Bounds on ground-state correlations in the Kondo lattice model on the chain at n = 1/3

Spin-½ electrons move on an infinite one-dimensional lattice. Each site i also has a localized spin ½, labelled i′. The bonds are j–(j+1). Each site has two bonds.

  H = −Σ_bonds t T_ij + Σ_sites J_K S_i·S_i′,

with T_ij = Σ_σ (c†_iσ c_jσ + h.c.), n_i = n_i↑ + n_i↓ and S_i the spin at i. Here t = 1 and J_K = −8. There are n = 1/3 electrons per site, and e is the ground-state energy per site. What can be proved about ⟨S_0·S_0′⟩ and ⟨T_01⟩ and about other local means, in any ground state averaged over the translations and point symmetries of H?

Bounds and proved ranges are rounded outwards (lower ends down, upper ends up), and a tiny safety margin can shift even round values. Percentages and ratios come from the printed numbers.

Averaging also over spin rotations changes none of the means bounded here. The state's expectation values (moments) have the given density, and obey four more kinds of constraint. Minimizing and maximizing a mean over all symmetric moments that do so is a semidefinite program, whose dual certifies the range.

Positivity: ⟨O†O⟩ ≥ 0 for every O on one bond, and for all linear combinations of the following. Operators are taken from windows: those of radius 0 to 3, counted in bonds, around the site 0 hold 1, 3, 5 and 7 sites. The largest supplies c_i; {b_i, S_i′ c_i}. That of radius 2 supplies S_i; {n_i, n_i², S_i S_i′}; c_i c_i; c†_i c_j; c_i c_j; ñ_i c_j; S_i c_j; c†_i c_j c_j; S_i S_j; c†_i c_j c_k; ñ_i c_l. Here a pair i, j is a bond; a triple i, j, k is any three connected sites; l is two bonds from i; ñ_i = n_i − 1; b_iσ = (2n_i,−σ − 1)c_iσ. Adjoints and all spin components are included, and an index may be primed. These involve 721 moments and give e ≥ −1.2484.

Energy: a ground state lies below every trial state. Uncorrelated sites, filled at random so as to minimize just the on-site terms, have energy −2/3. A Fermi sea among frozen local spins (a net spin of 0.67 per site) gives e ≤ −1.2179. Matrix-product states of bond dimension 12 and 32 give e ≤ −1.2178 and −1.2179, the last with Sᶻ = 2/3 per cell. So the moments' energy is held below −1.2179.

Stationarity: ⟨[H, O]⟩ = 0 for every number-conserving O. A search among O of low degree gave 16 independent equations with no new moments, raising the bound to −1.2479.

Stability: the state is a ground state of H − μN for some chemical potential μ, so ⟨O†[H − μN, O]⟩ ≥ 0. This is imposed for linear combinations of one-site operators from the window of radius 2. Since μ is unknown, they have to conserve N. For Hermitian O it is the sum rule ⟨[O, [H, O]]⟩ ≥ 0, and with d_i = n_i↑ n_i↓ and X_ij = Σ_σ (c†_iσ c_jσ + h.c.) n_i,−σ:
  O = n_0 gives 2⟨T_01⟩ ≥ 0;
  O = d_0 gives 2⟨X_01⟩ ≥ 0;
  O = Sᶻ_0 gives (16/3)⟨S_0·S_0′⟩ + 0.5⟨T_01⟩ ≥ 0.

The table has the proved ranges as constraints are added, and then as some are weakened again.
constraints | ⟨S_0·S_0′⟩ | ⟨T_01⟩ | seconds
single bonds and energy | 0.0689 to 0.0834 | 0.5512 to 0.6667 | 0.1
positivity and energy | 0.0758 to 0.0834 | 0.5512 to 0.6111 | 4
+ stationarity | 0.0781 to 0.0834 | 0.5512 to 0.5927 | 4
+ stability | 0.0781 to 0.0834 | 0.5512 to 0.5927 | 4
no energy ceiling | −0.0001 to 0.0834 | −0.0001 to 0.5927 | 4
no energy ceiling and no stability | −0.2497 to 0.0834 | −0.5929 to 0.5927 | 4
For ⟨S_0·S_0′⟩, stationarity narrows the range by 30%. With no ceiling it is 16 times as wide, and there stability cuts 75% of the range. For ⟨T_01⟩, stationarity narrows the range by 31%. With no ceiling it is 14 times as wide, and there stability cuts 50% of the range.

With all constraints, and P_ij = c†_i↑ c†_i↓ c_j↓ c_j↑ + h.c., the proved ranges are these, beside uncertified values.
mean | bonds apart | proved range | best trial state
⟨d_0⟩ | 0 | 0.0000 to 0.0086 | 0.0000
⟨T_01⟩ | 1 | 0.5512 to 0.5927 | 0.5513
⟨T_02⟩ | 2 | 0.253 to 0.496 | 0.276
⟨T_03⟩ | 3 | −0.102 to 0.373 | 0.000
⟨S_0·S_0′⟩ | 0 | 0.0781 to 0.0834 | 0.0833
⟨S_0′·S_1′⟩ | 1 | −0.052 to 0.250 | 0.250
⟨S_0·S_1⟩ | 1 | −0.027 to 0.012 | 0.009
⟨S_0·S_2⟩ | 2 | −0.065 to 0.028 | 0.023
⟨S_0′·S_2′⟩ | 2 | −0.438 to 0.250 | 0.250
⟨S_0·S_3⟩ | 3 | −0.120 to 0.117 | 0.028
⟨S_0′·S_3′⟩ | 3 | −0.688 to 0.250 | 0.250
⟨n_0 n_1⟩ | 1 | 0.012 to 0.065 | 0.035
⟨n_0 n_2⟩ | 2 | 0.049 to 0.118 | 0.092
⟨n_0 n_3⟩ | 3 | 0.028 to 0.180 | 0.111
⟨P_01⟩ | 1 | −0.009 to 0.016 | 0.000
⟨P_02⟩ | 2 | −0.013 to 0.017 | 0.000

The sign of the spin correlation is ferromagnetic for ⟨S_0·S_0′⟩, and left open for ⟨S_0′·S_1′⟩, ⟨S_0·S_1⟩, ⟨S_0·S_2⟩, ⟨S_0′·S_2′⟩, ⟨S_0·S_3⟩ and ⟨S_0′·S_3′⟩. The energy itself is known to 5.4% of the 0.5512 gained over the uncorrelated sites: −1.2479 ≤ e ≤ −1.2179.